Proving the ground-state spin of a C₈H₈ hydrocarbon with one square as a site energy varies

The molecule is C₈H₈, with the SMILES C=CC(=C)C1=CC=C1. Its eight carbons, numbered in that order, have one π orbital each, and the eight bonds are 1–2–3–4, 5–6–7–8, 3–5 and 5–8. The Hamiltonian is H = −t Σ hᵢⱼ + U Σ nᵢ↑nᵢ↓, where hᵢⱼ = Σσ (c†ᵢσ cⱼσ + h.c.) hops along a bond. Here t = 1 and U = 4, so energies are in units of t.

Let H(λ) be this Hamiltonian with the energy of atom 7 lowered by λ. E(S) is the finite model's lowest energy with eight electrons and total spin S. Which spin is lowest at each point of 2 ≤ λ ≤ 5?

Lower bounds are rounded down, intervals where the spin is proved are rounded inwards, and those that contain a crossing outwards. Percentages come from the printed intervals.

Values on a grid prove nothing in between, but each E is a minimum of functions linear in λ, and so is concave. It therefore lies above the chord through any two lower bounds, between their points, and below the straight line ⟨H(λ)⟩ of any one trial state, whose slope is that state's occupation of the shifted sites, with a minus sign. The lower bounds below come from verified Cholesky factorizations (the numbers of multiplets are 1764 for S = 0 and 2352 for S = 1; 20 s in all), and the lines from the lowest state at each point, rounded upwards.

λ | E(0) ≥ | line above E(0) | E(1) ≥ | line above E(1) | other spins ≥
2 | −6.4878 | −4.2061 − 1.1407λ | −6.3205 | −3.872 − 1.2242λ | −5.7013
3 | −7.6899 | −3.8552 − 1.2781λ | −7.6406 | −3.3569 − 1.4278λ | −7.0155
3.3 | −8.0826 | −3.6532 − 1.3422λ | −8.0796 | −3.1318 − 1.4992λ | −7.4520
3.5 | −8.3561 | −3.4776 − 1.3938λ | −8.3843 | −2.9701 − 1.5468λ | −7.7546
4 | −9.0913 | −2.8802 − 1.5527λ | −9.1861 | −2.555 − 1.6577λ | −8.5501
5 | −10.7927 | −1.7195 − 1.8146λ | −10.9296 | −1.8621 − 1.8134λ | −10.2776

The lines above E(1) from λ = 4 and 5 meet at λ ≈ 4.4502, at a height of −9.9321. The nearest rival chord, under E(0), is at −9.8573 there and clears both ends too, so S = 1 on that whole interval. Between λ = 3.3 and 3.5, the chord under E(1) minus the line −3.6532 − 1.3422λ above E(0) goes from 0.00286 to −0.0334, which gives S = 0 from 3.3 up to 3.315. Between λ = 3.5 and 3.3, the chord under E(0) minus the line −2.9701 − 1.5468λ above E(1) goes from 0.0278 to −0.00806, which gives S = 1 from 3.5 down to 3.345. The points were chosen one at a time, each near the middle of a long stretch that was still open. Using every interval's chords and the lines from its two ends, they decide this much:

point added | proved | share of the range left open
2 and 5 | S = 0 on (2, 2.42); S = 1 on (4.64, 5) | 74%
4 | S = 0 on (2, 2.57); S = 1 on (3.74, 5) | 39%
3 | S = 0 on (2, 3.18); S = 1 on (3.64, 5) | 15%
3.5 | S = 0 on (2, 3.23); S = 1 on (3.38, 5) | 5.0%
3.3 | S = 0 on (2, 3.315); S = 1 on (3.327, 5) | 0.40%

The singlet and the triplet cross somewhere in 3.315 ≤ λ ≤ 3.327. At λ = 3.3 their lines' slopes are −1.3422 and −1.4992, so raising λ favours the triplet.